Bounds on the charge gap of 1,3,5-trimethylenebenzene in the Pariser–Parr–Pople model

The molecule is C₉H₉, with the SMILES [CH2]c1cc([CH2])cc([CH2])c1. Its nine carbons, numbered in that order, have one π orbital each, and the nine bonds are 1–2–3–4–5, 6–7–8, 2–9, 4–6 and 7–9. The Hamiltonian is H = −t Σ hᵢⱼ + U Σ nᵢ↑nᵢ↓ + Σ Vᵢⱼ(nᵢ − 1)(nⱼ − 1), where hᵢⱼ = Σσ (c†ᵢσ cⱼσ + h.c.) hops along a bond. Here t = 2.4 eV and U = 11.26 eV. The geometry is idealized as flat, with bonds of 1.4 Å, regular rings and radial bonds from the rings. The last sum has each pair of atoms once. At r Å apart, Vᵢⱼ is Ohno's form U/√(1 + (Ur/14.4)²) rounded to 0.01 eV, which at the shortest distances gives 7.59 eV at 1.40 Å, 5.25 eV at 2.425 Å and 4.68 eV at 2.80 Å.

E(N) is the lowest energy of this finite lattice model with N π electrons and any spin. We bound Δ = E(10) + E(8) − 2E(9), the model's ionization energy less its electron affinity.

Bounds are rounded outwards (lower ones down, upper ones up). Differences and percentages come from the printed numbers.

The Hückel levels are ±5.367, ±3.394 (twice) and 0 (three times) eV, so nine free electrons leave an open shell, with three in the three orbitals at 0 eV. The interaction alone is least for occupations such as 111111110, 111111111 and 211111111, with 8, 9 and 10 electrons. The graph is bipartite, so particle–hole symmetry gives E(10) = E(8) + 11.26 eV.

energy | N = 8 | N = 9 | N = 10 | second difference
free electrons | −24.310 | −24.310 | −24.310 | 0.000
least interaction energy | 0 | 0 | 11.26 | 11.26
best determinant found (upper bounds) | −18.636 | −16.972 | −7.376 | 7.932
Lanczos vector (upper bounds) | −19.608 | −17.637 | −8.348 | 7.318

The Lanczos vectors have spins 0, 3/2 and 0. To prove Δ > 0, lower bounds on E(8) and E(10) must add up to more than 2×(−17.637) = −35.274 eV. For each N we minimize ⟨H⟩ over moments for which ⟨A†B⟩ is a positive semidefinite matrix and ⟨A†(Σnᵢ − N)⟩ = 0, averaging over the six permutations of the atoms that preserve H, and verify the dual solution in interval arithmetic. For N = 9 every multiplet has a member with total Sᶻ = ½, so that is fixed too. Rung 0 draws A and B from 1, cᵢσ, nᵢ, nᵢ↑nᵢ↓, cᵢ↑cᵢ↓ and the spins Sᵢ, and each later rung adds a family, all together with adjoints, spin-rotated images and i ↔ j.

rung | added | most moments | seconds | E(8) ≥ | E(9) ≥ | E(10) ≥ | Δ ≥ | Δ ≤
0 | – | 75 | 0.2 | −25.510 | −24.310 | −14.250 | −4.486 | 20.664
1 | nᵢ↓cᵢ↑ on the 9 atoms | 99 | 0.3 | −23.647 | −21.060 | −12.387 | −0.760 | 14.164
2 | c†c and cc on all 36 pairs (the D, Q and G conditions) | 537 | 7.5 | −20.438 | −18.044 | −9.178 | 5.658 | 8.132
3 | Sᶻᵢcⱼ↑ + S⁻ᵢcⱼ↓ on the 9 bonds | 584 | 7.6 | −20.397 | −17.974 | −9.137 | 5.740 | 7.992
4 | nᵢcⱼ↑ on the 9 bonds | 667 | 9.4 | −20.334 | −17.913 | −9.074 | 5.866 | 7.870
5 | c†ⱼ↓cᵢ↑cᵢ↓ on the 9 bonds | 782 | 12 | −20.307 | −17.900 | −9.047 | 5.920 | 7.844
6 | Sᶻᵢcₖ↑ + S⁻ᵢcₖ↓ on the 12 pairs i, k two bonds apart | 1005 | 18 | −20.166 | −17.877 | −8.906 | 6.202 | 7.798

Rung 2 is the first to prove Δ > 0. By the last, nine electrons are favoured over both 8 and 10 for every chemical potential between −17.637 + 20.166 = 2.529 and −8.906 + 17.637 = 8.731 eV. Rung 4 shows that the determinants' 7.932 eV is too high. The last brackets on the three energies are 0.558, 0.240 and 0.558 eV wide, which makes that on Δ 1.596 eV wide, or 22% of the trial states' |Δ|.

Rung 6 gives these bounds when it is told less about the sector.

rung 6 with | E(8) ≥ | E(9) ≥ | E(10) ≥ | Δ ≥ | Δ ≤
no condition on Sᶻ | −20.166 | −17.888 | −8.906 | 6.202 | 7.820
only ⟨Σnᵢ⟩ = N | −20.168 | −17.888 | −8.908 | 6.198 | 7.820

These are some of the last rung's uncertified moments, with the symmetry-averaged trial states' in brackets.

moment | N = 8 | N = 9 | N = 10
⟨n₁⟩ | 0.806 (0.819) | 1.000 (1.000) | 1.194 (1.181)
⟨n₂⟩ | 0.997 (1.018) | 1.000 (1.000) | 1.003 (0.982)
⟨n₃⟩ | 0.864 (0.830) | 1.000 (1.000) | 1.136 (1.170)
Σ⟨nᵢ↑nᵢ↓⟩ | 1.066 (1.180) | 1.351 (1.389) | 2.066 (2.180)

For the plain Hubbard model on the same graph, in units of t, rung 6 gives:

model | E(8) | E(9) | E(10) | Δ ≥ | trial Δ | Δ ≤
Hubbard, U = 1t | [−8.706, −8.668] | [−8.416, −8.401] | [−7.706, −7.668] | 0.390 | 0.466 | 0.496
Hubbard, U = 2t | [−7.630, −7.508] | [−7.001, −6.946] | [−5.630, −5.508] | 0.632 | 0.876 | 0.986
Hubbard, U = 4t | [−6.208, −5.916] | [−4.961, −4.827] | [−2.208, −1.916] | 1.238 | 1.822 | 2.090